Five strictly correlated electrons in a harmonic wire

On a continuous line, ρ is the density of oscillator levels of unit length, occupied by 2 in n = 0, 1 in n = 2 and 2 in n = 3. Pairs at distance d repel with w = exp(−d/4). V is the least mean repulsion of any plan, a joint distribution of the five positions with density ρ.

Bounds on the repulsion are rounded outwards (lower ones down, upper ones up), but the terms of a sum to the nearest. Gaps come from the printed numbers.

Let N(x) be the mean number to the left of x. For falling, convex w, Seidl's plan is optimal (Colombo, De Pascale and Di Marino): draw t uniformly from (0, 1), and put the electrons where N(x) = t, t + 1, t + 2, t + 3 and t + 4. It keeps the count in every interval as steady as whole numbers allow. Here the electrons' territories meet at x = −1.47, −0.35, 0.35 and 1.47.

To bound its energy, cut t into K equal slices. Since w is convex, a pair's mean repulsion in a slice is at least w at its mean distance (Jensen), and at most the chord of w there, drawn across all distances that the positions' ranges allow (w at the least, if they are unbounded). For K = 5, with the chords from unrounded positions:
t | ranges of the positions | mean positions | repulsion ≥ | ≤
0 to 0.2 | −∞ to −2.42, −1.47 to −1.10, −0.35 to −0.21, 0.35 to 0.49, 1.47 to 1.72 | −2.6991, −1.2866, −0.2803, 0.4187, 1.6001 | 0.7025 + 0.5462 + 0.4587 + 0.3414 + 0.7776 + 0.6529 + 0.4859 + 0.8397 + 0.6249 + 0.7443 ≥ 6.174 | 6.397
0.2 to 0.4 | −2.42 to −2.14, −1.10 to −0.82, −0.21 to −0.07, 0.49 to 0.64, 1.72 to 1.93 | −2.270, −0.946, −0.141, 0.563, 1.827 | 0.7182 + 0.5873 + 0.4925 + 0.3591 + 0.8177 + 0.6857 + 0.4999 + 0.8386 + 0.6114 + 0.7291 ≥ 6.339 | 6.349
0.4 to 0.6 | −2.14 to −1.93, −0.82 to −0.64, −0.07 to 0.07, 0.64 to 0.82, 1.93 to 2.14 | −2.0343, −0.7262, 0.0000, 0.7262, 2.0343 | 0.72107 + 0.60135 + 0.50151 + 0.36162 + 0.83398 + 0.69552 + 0.50151 + 0.83398 + 0.60135 + 0.72107 ≥ 6.372 | 6.380
0.6 to 0.8 | −1.93 to −1.72, −0.64 to −0.49, 0.07 to 0.21, 0.82 to 1.10, 2.14 to 2.42 | −1.827, −0.563, 0.141, 0.946, 2.270 | 0.7291 + 0.6114 + 0.4999 + 0.3591 + 0.8386 + 0.6857 + 0.4925 + 0.8177 + 0.5873 + 0.7182 ≥ 6.339 | 6.349
0.8 to 1 | −1.72 to −1.47, −0.49 to −0.35, 0.21 to 0.35, 1.10 to 1.47, 2.42 to ∞ | −1.6001, −0.4187, 0.2803, 1.2866, 2.6991 | 0.7443 + 0.6249 + 0.4859 + 0.3414 + 0.8397 + 0.6529 + 0.4587 + 0.7776 + 0.5462 + 0.7025 ≥ 6.174 | 6.397

Averaging over the slices, with the last upper bound standing for V in gap/V:
K | V ≥ | V ≤ | gap/V | time
1 | 6.27 | 7.65 | 22% | 0.02 s
2 | 6.27 | 6.69 | 6.7% | 0.03 s
5 | 6.2796 | 6.3744 | 1.5% | 0.09 s
20 | 6.2808 | 6.2941 | 0.21% | 0.3 s
100 | 6.28106 | 6.28289 | 0.029% | 1 s
500 | 6.281092 | 6.281382 | 0.0046% | 7 s

The dual certificate is the Kantorovich potential u, whose slope at x is the leftward force from the other electrons when one is at x. With u(−∞) = 0, uncertified and from unrounded positions:
x | ρ | N(x) | the others | u′ | u
−3 | 0.10 | 0.024 | −1.4, −0.3, 0.4, 1.5 | 0.49 | 1.96
−2.5 | 0.48 | 0.155 | −1.2, −0.2, 0.5, 1.7 | 0.53 | 2.21
−2 | 0.96 | 0.532 | −0.7, 0.0, 0.8, 2.1 | 0.55 | 2.48
−1.5 | 0.68 | 0.977 | −0.4, 0.3, 1.4, 3.0 | 0.55 | 2.76
−1 | 0.66 | 1.258 | −2.3, −0.2, 0.5, 1.8 | 0.32 | 2.92
−0.5 | 1.4 | 1.785 | −1.7, 0.2, 1.1, 2.4 | 0.32 | 3.08
0 | 1.4 | 2.500 | −2.0, −0.7, 0.7, 2.0 | 0.00 | 3.13
0.5 | 1.4 | 3.215 | −2.4, −1.1, −0.2, 1.7 | −0.32 | 3.08
1 | 0.66 | 3.742 | −1.8, −0.5, 0.2, 2.3 | −0.32 | 2.92
1.5 | 0.68 | 4.023 | −3.0, −1.4, −0.3, 0.4 | −0.55 | 2.76
2 | 0.96 | 4.468 | −2.1, −0.8, 0.0, 0.7 | −0.55 | 2.48
2.5 | 0.48 | 4.845 | −1.7, −0.5, 0.2, 1.2 | −0.53 | 2.21
3 | 0.10 | 4.976 | −1.5, −0.4, 0.3, 1.4 | −0.49 | 1.96